Local energies for the spin-1/2 XXZ model on a tree of eight sites

The bonds ⟨ij⟩ are 1–2, 2–3, 2–4, 4–5, 4–6, 6–7, 6–8. H = Σ J [SᵢˣSⱼˣ + SᵢʸSⱼʸ + Δ SᵢᶻSⱼᶻ], in the sector whose total Sᶻ is N below its maximum. Enclose the lowest eigenvalue E₀ for
  (a) N = 4; J = 4; Δ = 1
  (b) N = 4; J = 4 on 2–4, 4–5, 4–6 and 8 elsewhere; Δ = 1

Bounds are rounded outwards (lower ones down, upper ones up). Percentages come from the rounded numbers as printed.

(a) Turn sites 2, 5 and 6 by π about z, which reverses the sign of the transverse terms (Marshall). No off-diagonal element is positive, so by Perron–Frobenius some ground state is nonnegative and has every symmetry. Up to the site permutations (1 7 3 8)(2 6) and (1 3), and flipping all spins, the amplitudes (with their weights) are ψ₁ on ↓↓↓↓↑↑↑↑ (4), ψ₂ on ↓↓↓↑↑↓↑↑ (4), ψ₃ on ↓↓↓↑↑↑↓↑ (8), ψ₄ on ↓↓↑↓↑↓↑↑ (8), ψ₅ on ↓↓↑↓↑↑↓↑ (16), ψ₆ on ↓↓↑↑↓↓↑↑ (8), ψ₇ on ↓↓↑↑↑↓↓↑ (8), ψ₈ on ↓↓↑↑↑↑↓↓ (8), ψ₉ on ↓↑↓↓↑↓↑↑ (4), ψ₁₀ on ↓↑↓↑↑↑↓↓ (2). The weight w counts the configurations that share an amplitude. H is symmetric for the squared norm Σ wψ², and ⟨H⟩ = Σ wψ(Hψ)/Σ wψ². On the amplitudes, H acts as
  (Hψ)₁ = ψ₁ − 2ψ₂
  (Hψ)₂ = −2ψ₁ − ψ₂ − 4ψ₃ − 2ψ₉
  (Hψ)₃ = −2ψ₂ + 3ψ₃ − 2ψ₆
  (Hψ)₄ = −ψ₄ − 4ψ₅ − 2ψ₆ − 2ψ₉
  (Hψ)₅ = −2ψ₄ − 3ψ₅ − 2ψ₆ − 2ψ₇
  (Hψ)₆ = −2ψ₃ − 2ψ₄ − 4ψ₅ − 5ψ₆ − 2ψ₈ − 2ψ₉
  (Hψ)₇ = −4ψ₅ − ψ₇ − 4ψ₈
  (Hψ)₈ = −2ψ₆ − 4ψ₇ − ψ₈ − 2ψ₁₀
  (Hψ)₉ = −2ψ₂ − 4ψ₄ − 4ψ₆ − 7ψ₉
  (Hψ)₁₀ = −8ψ₈ − ψ₁₀
The row sums are −1, −9, −1, −9, −9, −17, −9, −9, −17, −9, so E₀ ≥ −17 (Gershgorin).

For any positive ψ, the lowest level is a weighted average of the entry-by-entry ratios Hψ/ψ, as the overlap of ψ with that nonnegative ground state shows. So the least ratio is a lower bound (Barta), while ⟨H⟩ is an upper bound. ψ = (1, 2, 1, 2, 2, 3, 1, 1, 4, 1) gives Hψ = (−3, −16, −7, −24, −18, −39, −13, −13, −52, −9), with ratios −3, −8, −7, −12, −9, −13, −13, −13, −13, −9. The least gives E₀ ≥ −13, and ⟨H⟩ = (−12 − 128 − 56 − 384 − 576 − 936 − 104 − 104 − 832 − 18)/(4 + 16 + 8 + 32 + 64 + 72 + 8 + 8 + 64 + 2) = −1575/139 ≤ −11.3309.

ψ = (1, 4, 2, 7, 5, 11, 4, 4, 16, 3) gives Hψ = (−7, −46, −24, −81, −59, −133, −40, −48, −192, −35), with ratios of about −7, −11.5, −12, −11.57, −11.8, −12.09, −10, −12, −12, −11.67. The least gives E₀ ≥ −133/11 ≥ −12.0910, and ⟨H⟩ = (−28 − 736 − 384 − 4536 − 4720 − 11704 − 1280 − 1536 − 12288 − 210)/(4 + 64 + 32 + 392 + 400 + 968 + 128 + 128 + 1024 + 18) ≤ −11.8499.

Hence −12.0910 ≤ E₀ ≤ −11.8499, a gap of 3.5% of the trial energy's depth below the best unsymmetrized configuration (at −5). Numerically (uncertified) E₀ ≈ −11.8727, so the lower bound has 91% of the slack.

(b) Now
  (Hψ)₁ = 5ψ₁ − 2ψ₂
  (Hψ)₂ = −2ψ₁ − ψ₂ − 8ψ₃ − 2ψ₉
  (Hψ)₃ = −4ψ₂ + 5ψ₃ − 2ψ₆
  (Hψ)₄ = −3ψ₄ − 8ψ₅ − 2ψ₆ − 4ψ₉
  (Hψ)₅ = −4ψ₄ − 3ψ₅ − 4ψ₆ − 2ψ₇
  (Hψ)₆ = −2ψ₃ − 2ψ₄ − 8ψ₅ − 7ψ₆ − 2ψ₈ − 4ψ₉
  (Hψ)₇ = −4ψ₅ − ψ₇ − 8ψ₈
  (Hψ)₈ = −2ψ₆ − 8ψ₇ − 3ψ₈ − 4ψ₁₀
  (Hψ)₉ = −2ψ₂ − 8ψ₄ − 8ψ₆ − 11ψ₉
  (Hψ)₁₀ = −16ψ₈ − 5ψ₁₀
The row sums are 3, −13, −1, −17, −13, −25, −13, −17, −29, −21, so E₀ ≥ −29.

ψ = (1, 2, 1, 3, 2, 4, 2, 2, 6, 2) gives Hψ = (1, −24, −11, −57, −38, −80, −26, −38, −126, −42), with ratios 1, −12, −11, −19, −19, −20, −13, −19, −21, −21. The least gives E₀ ≥ −21, and ⟨H⟩ = (4 − 192 − 88 − 1368 − 1216 − 2560 − 416 − 608 − 3024 − 168)/(4 + 16 + 8 + 72 + 64 + 128 + 32 + 32 + 144 + 8) = −2409/127 ≤ −18.9685.

ψ = (1, 3, 2, 8, 5, 11, 3, 4, 18, 5) gives Hψ = (−1, −57, −24, −158, −97, −217, −55, −78, −356, −89), with ratios of about −1, −19, −12, −19.75, −19.4, −19.73, −18.33, −19.5, −19.78, −17.8. The least gives E₀ ≥ −178/9 ≥ −19.7778, and ⟨H⟩ = (−4 − 684 − 384 − 10112 − 7760 − 19096 − 1320 − 2496 − 25632 − 890)/(4 + 36 + 32 + 512 + 400 + 968 + 72 + 128 + 1296 + 50) ≤ −19.5477.

Hence −19.7778 ≤ E₀ ≤ −19.5477, a gap of 2.2% of the trial energy's depth below the best unsymmetrized configuration (at −9). Numerically E₀ ≈ −19.6021, so the lower bound has 76% of the slack.